Is there a complete gap above band 1 of an oblique lattice with plane group p2?

An atom in the infinite continuum has H = −∇² + V with

V = −1.5 cos x − cos y + 0.6 cos(x − y).

The coordinates are the phases bᵢ·r of the cell's reciprocal basis, so ∇² = ∂x² + 0.5∂x∂y + 1.5∂y², with energies in units of ħ²b₁²/2m. Reciprocal vectors G = (h, j) have integer entries, and |G|² = h² + 0.5hj + 1.5j². Bound Δ = min E₂(k) − max E₁(k), over the whole Brillouin zone of the primitive cell. Γ is the point k = 0.

Bounds are rounded outwards (lower ones down, upper ones up), and squared distances are rounded up. Percentages and bounds on Δ come from the printed numbers, unless marked “before rounding” or “by slope”.

Term by term V ≥ −(1.5×1 + 1×1 + 0.6×1) = −3.1, and subdividing the cell proves V ≥ v = −1.91.

Symmetry and time reversal leave 1/2 of the zone, a polygon with corners (3/23, −12/23), (−3/23, 12/23), (14/23, −10/23), (9/23, 10/23) and (9/23, −13/23), where |k|² ≤ 12/23. Plane waves up to a cutoff give upper bounds. On the rest H(k) ≥ d(G) = (|G| − |k|max)² − 1.91. If every d exceeds 0.4, subtracting Σ V|G⟩⟨G|V/(d − 0.4) over them (Schur) gives a lower matrix, whose levels below 0.4 are lower bounds at every k. Where a coarse search puts the edges, the two matrices give:

G² up to | waves | least d | E₁ at (1/2, −1/2) | E₂ at (1/2, −1/2)
4.5 | 13 | (√6 − 0.722)² − 1.91 ≈ 1.1 | [−0.741, −0.624] | [−0.329, −0.198]
9 | 27 | (√12 − 0.722)² − 1.91 ≈ 5.6 | [−0.64378, −0.64327] | [−0.22838, −0.22743]
18 | 51 | (√19.5 − 0.722)² − 1.91 ≈ 11.7 | [−0.643562, −0.643560] | [−0.228057, −0.228055]

With 51 waves, the symmetry points and corners show that Δ ≤ −0.228 + 0.644 = 0.416:

k | levels for V = 0 | E₁ | E₂
Γ | 0, 1 (×2) | [−0.838, −0.837] | [0.323, 0.324]
(1/2, 0) | 1/4 (×2) | [−0.817, −0.816] | [0.153, 0.154]
(0, 1/2) | 3/8 (×2) | [−0.669, −0.668] | [−0.206, −0.205]
(1/2, −1/2) | 1/2 (×2) | [−0.644, −0.643] | [−0.229, −0.228]
(3/23, −12/23) | 9/23 (×2) | [−0.666, −0.665] | [−0.208, −0.207]
(14/23, −10/23) | 12/23 (×3) | [−0.658, −0.657] | [−0.208, −0.207]

In between, use that H(k) − |k|² is affine in k. Cut the domain into six cells and freeze the lowest state of each centre. Its energy is at least E₁ and convex in k, so the corners prove E₁ ≤ −0.499:

corners | top Ritz value there
(0, 0), (−3/23, 12/23), (9/23, 10/23) | −0.735, −0.545, −0.523
(3/23, −12/23), (0, 0), (6/23, −1/23) | −0.499, −0.817, −0.790
(3/23, −12/23), (14/23, −10/23), (6/23, −1/23) | −0.510, −0.560, −0.757
(3/23, −12/23), (14/23, −10/23), (9/23, −13/23) | −0.598, −0.562, −0.642
(6/23, −1/23), (0, 0), (9/23, 10/23) | −0.814, −0.775, −0.511
(6/23, −1/23), (14/23, −10/23), (9/23, 10/23) | −0.793, −0.539, −0.533

For E₂, cut the domain afresh, and in each cell add to the lower matrix a large multiple of the projector on the centre's lowest state. That has rank one, so the least eigenvalue μ is still at most E₂. For any point c, μ − |k − c|² is concave in k, so its least value at the corners bounds the whole cell. With rounded entries this gives E₂ ≥ −0.567:

corners | μ there | c | squared distance to c | least difference
(0, 0), (−3/23, 12/23), (9/23, 10/23) | 0.320, −0.313, −0.211 | (0.03, 0.5) | 0.384, 0.025, 0.126 | −0.338
(3/23, −12/23), (0, 0), (6/23, −1/23) | −0.342, 0.307, 0.217 | (3/23, −12/23) | 0, 0.392, 0.392 | −0.342
(3/23, −12/23), (14/23, −10/23), (6/23, −1/23) | −0.274, −0.259, 0.201 | (0.36, −0.48) | 0.061, 0.071, 0.275 | −0.335
(3/23, −12/23), (14/23, −10/23), (9/23, −13/23) | −0.209, −0.210, −0.221 | (0.37, −0.48) | 0.066, 0.066, 0.011 | −0.276
(6/23, −1/23), (0, 0), (9/23, 10/23) | 0.220, 0.307, −0.246 | (9/23, 10/23) | 0.392, 0.522, 0 | −0.246
(6/23, −1/23), (14/23, −10/23), (9/23, 10/23) | 0.204, −0.303, −0.282 | (0.5, −0.01) | 0.063, 0.260, 0.285 | −0.567

Conversely, E₁ ≥ −0.643562 at (1/2, −1/2) and E₂ ≤ −0.228055 there too, so Δ ≤ 0.415507. The slack is the distance to that, as a share of its size. Now bisect the worst cell repeatedly, each half keeping its parent's bound if that is better. Here the corner values and distances aren't rounded. For comparison, the last column uses only that √(E + 1.91) has slope at most 1 in k, with at least as many cells.

cells | max E₁ ≤ | min E₂ ≥ | Δ ≥ | slack | time | Δ ≥, by slope
3 + 3 | −0.358 | −0.774 | −0.416 | 200% | 13 ms | −3.087
6 + 6 | −0.499 | −0.564 | −0.065 | 116% | 35 ms | −1.729
24 + 24 | −0.597 | −0.254 | 0.343 | 17% | 0.2 s | −0.518
100 + 100 | −0.64333 | −0.22808 | 0.41525 | 0.062% | 0.8 s | 0.097
400 + 100 | −0.643560 | −0.228072 | 0.415488 | 0.0046% | 1.8 s | 0.311

So 0.415488 ≤ Δ ≤ 0.415507, and the gap is complete. Before rounding, the cutoff's uncertainty in the two levels behind the upper bound makes up 7.3% of this interval. Discarding the cells whose bounds rule them out puts the maximum within 0.0047 of (1/2, −1/2) and the minimum within 0.016 of (1/2, −1/2), up to symmetry.

The same proof at other depths gives:

V scaled by | max E₁ | min E₂ | Δ
0.25 | [0.323, 0.324] | [0.375, 0.378] | [0.051, 0.055]
0.5 | [0.023, 0.024] | [0.215, 0.217] | [0.191, 0.194]
0.75 | [−0.303, −0.302] | [0.007, 0.008] | [0.309, 0.311]
1 | [−0.643562, −0.643560] | [−0.228072, −0.228055] | [0.415488, 0.415507]